Three-index conditions on a few orbitals: the p-xylylene radical cation (C₈H₈⁺), (7e, 7o)

The model geometry is planar D2h, with these bond lengths in Å: C1–C2, C5–C6 1.37; C2–C3, C2–C8, C4–C5, C5–C7 1.44; C3–C4, C7–C8 1.36; C1–H1, C1–H2, C6–H5, C6–H6 1.08; C3–H3, C4–H4, C7–H7, C8–H8 1.08. Angles: C4–C3–C2 121°, H3–C3–C2 118°, H1–C1–C2 121°. H is the Coulomb Hamiltonian of 7 electrons in the 7 natural orbitals of a ²B₃u CASSCF/6-31G solution, with 24 inner orbitals (8 ag, 4 b₃g, 7 b₁u, 5 b₂u) kept full. This finite model is defined by its integrals in double precision, and its lower bounds say nothing about the continuum.

Orbitals (D2h labels; main atomic weights):
1 (b₃u): π(C–C); C3/C4/C7/C8 2p 58%, C2/C5 2p 34%
2 (b₁g): π(C3–C4, C7–C8); C3/C4/C7/C8 2p 100%
3 (b₂g): π(C1–C2, C5–C6); C2/C5 2p 52%, C1/C6 2p 35%
4 (b₃u): nonbonding π; C1/C6 2p 69%, C3/C4/C7/C8 2p 24%
5 (b₂g): mixed π; C1/C6 2p 60%, C3/C4/C7/C8 2p 26%
6 (au): π*(C3–C4, C7–C8); C3/C4/C7/C8 2p 99%
7 (b₃u): π*(C–C); C2/C5 2p 58%, C1/C6 2p 23%

The determinant Φ with occupations |2221000⟩ and unpaired spins up lies at −307.1929 hartree. E is H's lowest doublet eigenvalue, in millihartree (mEh) from there, and −E will be called the correlation energy. On which orbitals must T1 and T2′ be imposed to mend the DQG lower bound?

Energy bounds are rounded outwards (lower ones down, upper ones up). The gaps and percentages that follow come from the printed numbers.

⟨H⟩ is linear in the one- and two-electron density matrices (the moments), so its minimum under conditions that every state obeys is a lower bound, here certified in interval arithmetic. The minimizing moments are called the optimum. With annihilators a, occupations n = a†a and their total N, ⟨B†B⟩ ≥ 0 for any linear combination B of monomials aa (D), a†a† (Q) or a†a (G). For aaa (T1) or a†aa (T2), the three-electron terms cancel in ⟨B†B + BB†⟩ ≥ 0. T2′ is ⟨B†B + CC†⟩ ≥ 0, where C is of type a†aa and B adds single annihilators to it. With S_z = S = 1/2, the sum rules are ⟨X(N↑ − 4)⟩ = ⟨X(N↓ − 3)⟩ = ⟨XS₊⟩ = 0 for X = 1 or a†a.

Full CI (202 ²B₃u functions) gives a state Ψ with the leading weights |2221000⟩ 0.867, |2211100⟩ 0.052, |2201200⟩ 0.014, |2021020⟩ 0.013, |1121110⟩ 0.0087, |1211101⟩ 0.0052 and occupations 1.967, 1.942, 1.887, 0.997, 0.118, 0.057, 0.032. Ψ proves E ≤ −79.465 and is numerically exact, so a lower bound's gap to that is its own slack. DQG gives E ≥ −103.2 in 0.2 s, a gap of 23.735 mEh, or 30% of the correlation energy.

Restricted to k orbitals, T1 and T2′ are matrices with one row for each operator, or C(2k,3) + 2k C(2k,2) + 2k rows. The DQG optimum, with (uncertified) occupations 1.941, 1.875, 1.868, 1.017, 0.158, 0.086, 0.056, violates them by over 10⁻⁵ on 7 of the 21 pairs, 32 of the 35 triples and 35 of the 35 quadruples of orbitals. An eigenvalue is the least value of a condition's mean square over B with coefficients of norm 1. Each line below adds the conditions on one of the most violated sets to DQG, or on all sets of a size at once, as separate matrices.
orbitals | rows | lowest eigenvalue | E ≥ | DQG gap closed
{4,7} | 32 | −0.0073 | −103.1 | 0.4%
{1,7} | 32 | −0.0066 | −103.0 | 0.8%
{1,4,7} | 116 | −0.012 | −102.5 | 2.9%
{1,2,6} | 116 | −0.011 | −102.6 | 2.5%
{3,4,5} | 116 | −0.0081 | −103.0 | 0.8%
{3,4,5,7} | 288 | −0.022 | −101.9 | 5.5%
{1,4,5,7} | 288 | −0.016 | −102.0 | 5.1%
{2,3,6,7} | 288 | −0.015 | −102.5 | 2.9%
{1,3,4,7} | 288 | −0.015 | −102.0 | 5.1%
all pairs | 672 | – | −102.9 | 1.3%
all triples | 4060 | – | −101.7 | 6.3%

Now grow the best of those quadruples, 3 [π(C1–C2, C5–C6)], 4 [nonbonding π], 5 [mixed π] and 7 [π*(C–C)], by adding each time the orbital that exposes the lowest eigenvalue. The DQG optimum violates T1 on the set. Take B₁ = a₄↑a₃↓a₃↑ and B₂ = a₅↑a₄↓a₃↑ (braces are anticommutators).
rounded mean of | Ψ | DQG
{B₁†, B₁} = n₃↑n₃↓n₄↑ + (1−n₃↑)(1−n₃↓)(1−n₄↑) = 1 − n₃↑ − n₃↓ − n₄↑ + n₃↑n₃↓ + n₃↑n₄↑ + n₃↓n₄↑ | 0.898 | 0.890
{B₂†, B₂} = n₃↑n₄↓n₅↑ + (1−n₃↑)(1−n₄↓)(1−n₅↑) | 0.042 | 0.031
{B₁†, B₂} = [n₃↑ + (1−n₃↑)]a†₃↓a†₄↑a₅↑a₄↓ = a†₃↓a†₄↑a₅↑a₄↓ | 0.178 | 0.186
In the last column the cross term's size exceeds the Cauchy–Schwarz limit √(0.890×0.031) = 0.166. For B = B₁ − 4B₂, ⟨B†B + BB†⟩ = 0.890 + 16×0.031 − 8×0.186 = −0.102, against 0.146 in Ψ.
The DQG optimum violates T2′ on the set. For B = a†₇↓a₇↑a₄↑, {B†, B} = n₄↑n₇↑(1−n₇↓) + (1−n₄↑)(1−n₇↑)n₇↓ = n₇↓ + n₄↑n₇↑ − n₄↑n₇↓ − n₇↑n₇↓ has the mean 0.007 in Ψ, but −0.006 in that optimum. With 288 rows on {3,4,5,7} (0.2 s), E ≥ −101.9: 5.5% of the DQG gap is closed.

Adding orbital 1, 2 or 6 would expose an eigenvalue of −0.019, −0.0097 or −0.010, so 1 [π(C–C)] is next. The previous optimum violates T1 on the enlarged set. Take B₁ = a₇↓a₅↑a₁↑ and B₂ = a₇↑a₅↑a₁↓.
rounded mean of | Ψ | optimum
{B₁†, B₁} = n₁↑n₅↑n₇↓ + (1−n₁↑)(1−n₅↑)(1−n₇↓) = 1 − n₁↑ − n₅↑ − n₇↓ + n₁↑n₅↑ + n₁↑n₇↓ + n₅↑n₇↓ | 0.0070 | 0.0022
{B₂†, B₂} = n₁↓n₅↑n₇↑ + (1−n₁↓)(1−n₅↑)(1−n₇↑) | 0.0072 | −0.0006
{B₁†, B₂} = [n₅↑ + (1−n₅↑)]a†₁↑a†₇↓a₇↑a₁↓ = a†₁↑a†₇↓a₇↑a₁↓ | 0.0015 | 0.0043
The last column's −0.0006 for B₂ is already impossible, and the cross term makes it worse. For B = B₁ − B₂, ⟨B†B + BB†⟩ = 0.0022 − 0.0006 − 2×0.0043 = −0.0070, against 0.0112 in Ψ.
The previous optimum violates T2′ on the enlarged set. Take B₁ = a†₅↓a₃↓a₁↓ and B₂ = a†₄↑a₇↑a₁↓.
rounded mean of | Ψ | optimum
{B₁†, B₁} = n₁↓n₃↓(1−n₅↓) + (1−n₁↓)(1−n₃↓)n₅↓ = n₅↓ + n₁↓n₃↓ − n₁↓n₅↓ − n₃↓n₅↓ | 0.904 | 0.905
{B₂†, B₂} = n₁↓(1−n₄↑)n₇↑ + (1−n₁↓)n₄↑(1−n₇↑) | 0.014 | 0.003
{B₁†, B₂} = [n₁↓ + (1−n₁↓)]a†₃↓a†₄↑a₇↑a₅↓ = a†₃↓a†₄↑a₇↑a₅↓ | 0.054 | 0.080
In the last column the cross term's size exceeds the Cauchy–Schwarz limit √(0.905×0.003) = 0.052. For B = B₁ − 8B₂, ⟨B†B + BB†⟩ = 0.905 + 64×0.003 − 16×0.080 = −0.183, against 0.936 in Ψ. With 580 rows on {1,3,4,5,7} (0.5 s), E ≥ −97.05: 26% of the DQG gap is closed.

Adding orbital 2 or 6 would expose an eigenvalue of −0.015 or −0.017, so 6 [π*(C3–C4, C7–C8)] is next. The previous optimum violates T1 on the enlarged set. Take B₁ = a₆↓a₅↑a₄↓, B₂ = a₆↓a₄↑a₃↓ and B₃ = a₆↓a₃↓a₁↑.
rounded mean of | Ψ | optimum
{B₁†, B₁} = n₄↓n₅↑n₆↓ + (1−n₄↓)(1−n₅↑)(1−n₆↓) = 1 − n₄↓ − n₅↑ − n₆↓ + n₄↓n₅↑ + n₄↓n₆↓ + n₅↑n₆↓ | 0.8934 | 0.8672
{B₂†, B₂} = n₃↓n₄↑n₆↓ + (1−n₃↓)(1−n₄↑)(1−n₆↓) | 0.0595 | 0.0456
{B₃†, B₃} = n₁↑n₃↓n₆↓ + (1−n₁↑)(1−n₃↓)(1−n₆↓) | 0.0218 | 0.0123
{B₁†, B₂} = [n₆↓ + (1−n₆↓)]a†₄↓a†₅↑a₄↑a₃↓ = a†₄↓a†₅↑a₄↑a₃↓ | 0.1782 | 0.1860
{B₁†, B₃} = [n₆↓ + (1−n₆↓)]a†₄↓a†₅↑a₃↓a₁↑ = a†₄↓a†₅↑a₃↓a₁↑ | −0.0054 | 0.0128
{B₂†, B₃} = −[n₃↓n₆↓ − (1−n₃↓)(1−n₆↓)]a†₄↑a₁↑ = (1 − n₃↓ − n₆↓)a†₄↑a₁↑ | −0.0078 | −0.0092
For B = B₁ − 4B₂ − 3B₃, the last column gives ⟨B†B + BB†⟩ = 0.8672 + 16×0.0456 + 9×0.0123 − 8×0.1860 − 6×0.0128 − 24×0.0092 = −0.0781, against 0.4612 in Ψ.
The previous optimum violates T2′ on the enlarged set. For B = a†₆↑a₆↓a₃↓, {B†, B} = n₃↓(1−n₆↑)n₆↓ + (1−n₃↓)n₆↑(1−n₆↓) = n₆↑ − n₃↓n₆↑ + n₃↓n₆↓ − n₆↑n₆↓ has the mean 0.008 in Ψ, but −0.005 in that optimum. With 1,024 rows on {1,3,4,5,6,7} (1 s), E ≥ −93.95: 39% of the DQG gap is closed.

Orbital 2 [π(C3–C4, C7–C8)] comes last. With 1,652 rows on {1,2,3,4,5,6,7} (2.6 s), E ≥ −80.781: 94% of the DQG gap is closed, and 1.316 mEh (1.7% of the correlation energy) is left.

Leaving one orbital out loses part of the full gain, from DQG to T1 and T2′ on all orbitals:
orbital | occupation in Ψ | E ≥ | share of the full gain lost
1 [π(C–C)] | 1.967 | −94.47 | 61%
2 [π(C3–C4, C7–C8)] | 1.942 | −93.95 | 59%
3 [π(C1–C2, C5–C6)] | 1.887 | −93.87 | 58%
4 [nonbonding π] | 0.997 | −94.96 | 63%
5 [mixed π] | 0.118 | −94.62 | 62%
6 [π*(C3–C4, C7–C8)] | 0.057 | −94.20 | 60%
7 [π*(C–C)] | 0.032 | −93.80 | 58%